Quenched free energy of a disordered Ising ladder

Ising spins ± sit on an infinite two-leg ladder. A step adds a rung, with weight u if its spins are equal or v if not, times x and y for equal spins along the first and second leg. Steps are independently of type A with (u, v) = (1, 5) or B with (u, v) = (5, 1), equally likely, and x = 4 and y = 2 throughout. Bound γ = lim ⟨ln Z⟩/N = −βf per step.

Bounds are rounded outwards (lower ones down, upper ones up), as are the least and greatest ratios below. Gaps come from the printed numbers.

The state is the last rung, parallel or opposite. From the old state (row) to the new (column), the transfer matrices are A = [9 30; 6 45] and B = [45 6; 30 9].

By Jensen, averaging Z itself bounds γ from above: (1/2)A + (1/2)B = [27 18; 18 27] has the characteristic polynomial λ² − 54λ + 405 and top eigenvalue 45, so γ ≤ 3.8067. Multiplying each type's matrix by some c > 0 only adds ⟨ln c⟩ to γ, but can improve this annealed bound (Morita). Here that gains nothing. Such weights on runs of 2, 3 and 4 steps give 3.802774, 3.8027248 and 3.8027242. From below, ln Z is convex in the entries' logarithms, so each entry may be replaced by its geometric mean: [20.125 13.416; 13.416 20.125] has eigenvalue 33.5410, and γ ≥ 3.5127.

End the product of matrices with the column e = (1, 1), which doesn't change γ. A step M after the k steps W multiplies Z by a weighted mean of the ratios of WMe's components to We's, whatever came earlier. So the mean logarithms of the least and greatest ratio bound γ.
k = 0: Ae = (39, 51): 39 to 51; Be = (51, 39): 39 to 51. So ln 39 ≤ γ ≤ ln 51, or 3.663 ≤ γ ≤ 3.932.
k = 1: AAe = (1881, 2529): 627/13 to 843/17; ABe = (1629, 2061): 687/17 to 543/13; BAe = (2061, 1629): 687/17 to 543/13; BBe = (2529, 1881): 627/13 to 843/17. So (1/2) ln(627/13) + (1/2) ln(687/17) ≤ γ ≤ (1/2) ln(843/17) + (1/2) ln(543/13), or 3.787 ≤ γ ≤ 3.818.
k = 2: AAAe = (92799, 125091): 49.334 to 49.463; AABe = (76491, 102519): 40.537 to 40.666; ABAe = (67419, 85671): 41.386 to 41.568; ABBe = (79191, 99819): 48.432 to 48.614; BAAe = (99819, 79191): 48.432 to 48.614; BABe = (85671, 67419): 41.386 to 41.568; BBAe = (102519, 76491): 40.537 to 40.666; BBBe = (125091, 92799): 49.334 to 49.463. The unrounded ratios give 3.8009 ≤ γ ≤ 3.8045.
k = 3: AAAAe = (4587921, 6185889): 49.439 to 49.452; AAABe = (3763989, 5072301): 40.548 to 40.561; AABAe = (3176901, 4259709): 41.533 to 41.551; AABBe = (3707289, 4967001): 48.449 to 48.467; ABAAe = (3274101, 4162509): 48.563 to 48.588; ABABe = (2793609, 3547881): 41.412 to 41.437; ABBAe = (3217401, 4057209): 40.628 to 40.646; ABBBe = (3909789, 4926501): 49.354 to 49.372; BAAAe = (4926501, 3909789): 49.354 to 49.372; BAABe = (4057209, 3217401): 40.628 to 40.646; BABAe = (3547881, 2793609): 41.412 to 41.437; BABBe = (4162509, 3274101): 48.563 to 48.588; BBAAe = (4967001, 3707289): 48.449 to 48.467; BBABe = (4259709, 3176901): 41.533 to 41.551; BBBAe = (5072301, 3763989): 40.548 to 40.561; BBBBe = (6185889, 4587921): 49.439 to 49.452. The unrounded ratios give 3.80252 ≤ γ ≤ 3.80293.

Gaps are relative to the plain annealed bound's excess over the last row's midpoint, 0.0040.
k | sequences | γ ≥ | γ ≤ | gap | time
3 | 16 | 3.80252 | 3.80293 | 10% | <0.01 s
4 | 32 | 3.802701 | 3.802747 | 1.2% | <0.01 s
5 | 64 | 3.8027215 | 3.8027267 | 0.13% | <0.01 s
6 | 128 | 3.80272382 | 3.80272441 | 0.015% | <0.01 s

The periodic chain AB = [1305 324; 1620 441] grows at 3.7240 per step, below γ. Long pure stretches, with eigenvalues 27 + 6√14 and 27 + 6√14, give 3.9010, above γ.